Is there a gap in a qutrit chain with the move 10 ↔ 22?

Each site of an infinite chain has the states |0⟩, |1⟩, |2⟩, and H = Σhᵢ, where hᵢ acts on 2 consecutive sites as P₁, the projector on
P₁: |10⟩ − |22⟩
Bound Δ, the infimum of the positive spectrum over all finite defects and domain walls between zero-energy states.

All bounds are rounded outwards (lower ones down, upper ones up). The percentage width comes from the printed bounds.

The moves conserve the count 2N(1) + N(2). Up to period 3, the repeating patterns on which no term acts are 0, 1, 02, 12, 002, 012 and 112.

Upper bounds. H maps a finite defect in such patterns only to other shapes and positions of it, and any positive level among these is at least Δ. A search of thousands of defects for low levels gave these examples:
- …000 21 000…, …000 222 000… and …000 102 000… form a closed class, which stays in place. On it 2H = [[1,−1,0], [−1,2,−1], [0,−1,1]]. Here there is 1 zero mode, and the next level is 1/2.
- …111 01 000…, …111 221 000…, …111 022 000…, …111 2222 000… and …111 2102 000… form a closed class, which stays in place. On it 2H = [[2,−1,−1,0,0], [−1,2,0,−1,0], [−1,0,2,−1,0], [0,−1,−1,3,−1], [0,0,0,−1,1]]. Here there is 1 zero mode, and the next level is at most 0.4150, a root of 4x³ − 16x² + 18x − 5.
- …111 010101 000… belongs to a closed class of 34 shapes, which stays in place. Here there is 1 zero mode, and the next level is at most 0.3293.
- …111 0101021 000… reaches 55 shapes. Keeping 3, 10, 40, 55 of them, always adding the narrowest neighbour (widths up to 7, 8, 9, 9), and minimizing ⟨H²⟩/⟨H⟩, which ignores zero modes, gives Δ ≤ 1.90, 1.47, 0.677, 0.323.

On 3 sites, h₁+h₂ splits the strings on which it acts into connected classes:
010 022 (and 3 more with this spectrum): [[1,−1], [−1,1]]/2, eigenvalues 0, 1
102 210 222: [[1,0,−1], [0,1,−1], [−1,−1,2]]/2, eigenvalues 0, 1/2, 3/2

On 4 sites, h₁+h₂+h₃ has these classes:
0010 0022 (and 13 more with this spectrum): [[1,−1], [−1,1]]/2, eigenvalues 0, 1
0102 0210 0222 (and 3 more with this spectrum): [[1,0,−1], [0,1,−1], [−1,−1,2]]/2, eigenvalues 0, 1/2, 3/2
1010 1022 2102 2210 2222: [[2,−1,0,−1,0], [−1,2,0,0,−1], [0,0,1,0,−1], [−1,0,0,2,−1], [0,−1,−1,−1,3]]/2, characteristic polynomial x(x − 1)(4x³ − 16x² + 18x − 5), eigenvalues 0, 0.415, 1, 1.34, 2.24

A short certificate, checked exactly, is M = 0.5{h₁,h₂} + 0.5{h₂,h₃} + {h₁,h₃} + 0.2h₁ + 0.4h₂ + 0.17h₃ ≥ 0, with h² = h. The anticommutators have total weight 1 at each distance up to 2, as in H², and farther terms commute and have products ≥ 0. So the translates of M add up to at most H² − 0.23H, and Δ ≥ 0.23.

Lower bounds. Let εₘ be the least nonzero level of m consecutive terms with open ends. Terms more than 1 apart commute, so their products are ≥ 0, and ‖h‖ ≤ 1. Squaring the block and adding its translates, as Knabe did, then gives Δ ≥ (mεₘ − 1)/(m − 1). Gosset and Mozgunov's weights j(m + 1 − j) on the terms give (ε₇ − 1/12) at m = 7. More flexibly, a semidefinite program makes Σᵢⱼhᵢhⱼ/(m − |i − j|) − γΣhᵢ/m + Y⊗1 − 1⊗Y ≥ 0 on the block, where Y acts on the excited states of m − 1 terms, within each class of strings that they connect. Over all translates Y cancels and only distant products are missing, so H² ≥ γH and Δ ≥ γ.
m | largest matrix | εₘ ≥ | in the class of | Knabe | Gosset–Mozgunov | unknowns in Y | γ | seconds
2 | 3 | 1/2 | 102 | none | none | 1 | none | 0.01
3 | 5 | 0.4149 | 1010 | 0.122 | 0.159 | 7 | 0.261 | 0.07
4 | 8 | 0.3765 | 10102 | 0.168 | 0.210 | 36 | 0.292 | 0.5
5 | 13 | 0.3535 | 101010 | 0.191 | 0.230 | 164 | 0.292 | 1
6 | 21 | 0.3390 | 1010102 | 0.2068 | 0.240 | 701 | 0.292 | 4
7 | 34 | 0.3292 | 10101010 | 0.2174 | 0.245 | 2883 | 0.292 | 18

What mattered at m = 6. Each version of that inequality is limited by a worst block state (uncertified), whose products at distance 0, 1, … add up to about the best γ, in units of its energy. With Y = 0 it has 7, 19, 24, 24, 19, 7% of its energy on successive terms, whereas Y forces equal shares.
version | products by distance | γ
Y = 0 | 1.000, −0.837, 0.057, ≈0, ≈0, ≈0 | 0.219
no products beyond distance 1 | 1.000, −0.819 | 0.180
full | 1.000, −0.758, 0.051, ≈0, ≈0, ≈0 | 0.292

So 0.292 ≤ Δ ≤ 0.323, a width of 9.6% of the upper bound.